A moment hierarchy for spins 1 on a polyhedron of 1 triangle, 12 quadrilaterals, 3 pentagons and 3 hexagons

All 25 sites have spin s = 1. H = Σ J Sᵢ·Sⱼ over 42 bonds:
J = 1 on the path 1–2–…–25, 1–6, 1–20, 2–13, 3–12, 4–9, 4–11, 5–8, 7–22, 8–25, 10–16, 10–24, 12–15, 14–17, 14–19, 16–24, 18–21, 18–23, 22–25
It has 8.5×10¹¹ states and 6 site symmetries. Enclose its ground-state energy E₀.

Bounds are rounded outwards (lower ones down, upper ones up). Gaps and percentages come from the printed bounds.

Luttinger–Tisza. As a matrix, J + diag(μ) ⪰ 0 for μ = 2.98 on {1,2,6,20}, 2.96 on {3,5,7,13,19,21}, 3.92 on {4,14,22}, 3.8 on {8,12,18}, 2.72 on {9,11,15,17,23,25} and 2.16 on {10,16,24}. Then H + ½Σ μSᵢ² is a sum of squares, and E₀ ≥ −½Σ μ s(s+1) = −½(4×2.98×2 + 6×2.96×2 + 3×3.92×2 + 3×3.8×2 + 6×2.72×2 + 3×2.16×2) ≥ −75.640. With s² instead, unentangled states have ⟨H⟩ ≥ −37.820.

Or split H into solvable pieces and their symmetry images, and add up the minima. S(A) sums the spins on the sites A:
  S₄·S(3,5,9,11) ≥ −1×(4 + 1) = −5; likewise S₁₄·S(13,15,17,19) and S₂₂·S(7,21,23,25)
  S₈·S(5,7,9,25) ≥ −1×(4 + 1) = −5; likewise S₁₂·S(3,11,13,15) and S₁₈·S(17,19,21,23)
  S₂·S(1,3,13) ≥ −1×(3 + 1) = −4; likewise S₆·S(1,5,7) and S₂₀·S(1,19,21)
  0.5 S₁₀·S(9,11,16) ≥ −0.5×1×(3 + 1) = −2 [6 images]
Pairs in several pieces get their full J: 2×0.5 = 1 on 9–10, 10–16 (and pairs equivalent by symmetry). So E₀ ≥ −3×5 − 3×5 − 3×4 − 6×2 = −54. Luttinger–Tisza's optimum would make S₄·S(3,5,9,11) ≈ −7.8, below its minimum.

Singlets on 2–13, 3–4, 5–6, 7–22, 8–9, 10–11, 12–15, 14–19, 16–17, 18–23, 20–21, 24–25 give E₀ ≤ −12×2 = −24.

Matrix-product states of spin 1 keeping 10, 30, 100 and 300 multiplets (42 s) certify E₀ ≤ −45.381, −46.678, −47.056 and −47.123. From below, minimize ⟨H⟩ over moments that obey ⟨O†O⟩ ≥ 0 for O in a growing span of operators, and two commutator conditions that any ground state meets. Quadratics are Sᵢ·Sⱼ, Sᵢ×Sⱼ and the symmetric traceless tensors SᵢᵃSⱼᵇ (also with i = j). Gaps are relative to the best trial energy, −47.123:
  the identity and the 25 spins, which is Luttinger–Tisza with the best μ (60 moments, <0.1 s): E₀ ≥ −75.513, gap 60%
  + quadratics on the 42 bonds (698 moments, 0.3 s): E₀ ≥ −49.522, gap 5.1%
  + ⟨[H, Sᵢ·Sⱼ×Sₖ]⟩ = 0 on connected sites, where it needs no new moments (698 moments, 0.3 s): no equation qualifies yet, so no gain
  + ⟨[O†, [H, O]]⟩ ≥ 0 on bonds (722 moments, 0.5 s): no gain at this precision
So −1.9809 ≤ E₀/25 ≤ −1.8849. Entanglement gains at least −37.82 + 47.123 = 9.303, and the enclosure's width, 2.399, is 26% of that.

The quadratics gain 25.991 in reaching −49.522. That bound falls to −53.487 (15% of the gain lost) without Sᵢ·Sⱼ, falls to −69.033 (75% of the gain lost) without Sᵢ×Sⱼ and barely changes without the tensors.

Uncertified mean ⟨Sᵢ·Sⱼ⟩ in the last relaxation (trial state in brackets), for 54 of the 300 pairs:
  distance 1: −1.249 (−1.198) on 3 pairs like 1–2, −1.306 (−1.258) on 6 pairs like 2–3, −1.190 (−1.140) on 6 pairs like 3–4, −1.244 (−1.233) on 6 pairs like 3–12, −1.237 (−1.167) on 6 pairs like 4–9, −1.123 (−0.972) on 6 pairs like 8–9, −1.250 (−1.390) on 6 pairs like 9–10
  distance 2: 0.951 (0.809) on 6 pairs like 1–3
  distance 3: −0.779 (−0.709) on 3 pairs like 1–4
  distance 4: 0.733 (0.551) on 6 pairs like 1–9
The pieces' gap of 15% arises as the trial state's unrounded correlations give S₄·S(3,5,9,11) ≈ −4.61 against −5, S₈·S(5,7,9,25) ≈ −4.41 against −5, S₂·S(1,3,13) ≈ −3.71 against −4 and 0.5 S₁₀·S(9,11,16) ≈ −1.49 against −2.

With ⟨H⟩ at most the trial energy, quadratics and commutators certify that in any ground state ⟨Sᵢ·Sⱼ⟩, averaged over the 6 pairs like 8–9, is in [−1.467, −0.511], out of [−2, 1]. Likewise S(S+1) ≤ 77.3, so the total spin is at most 8.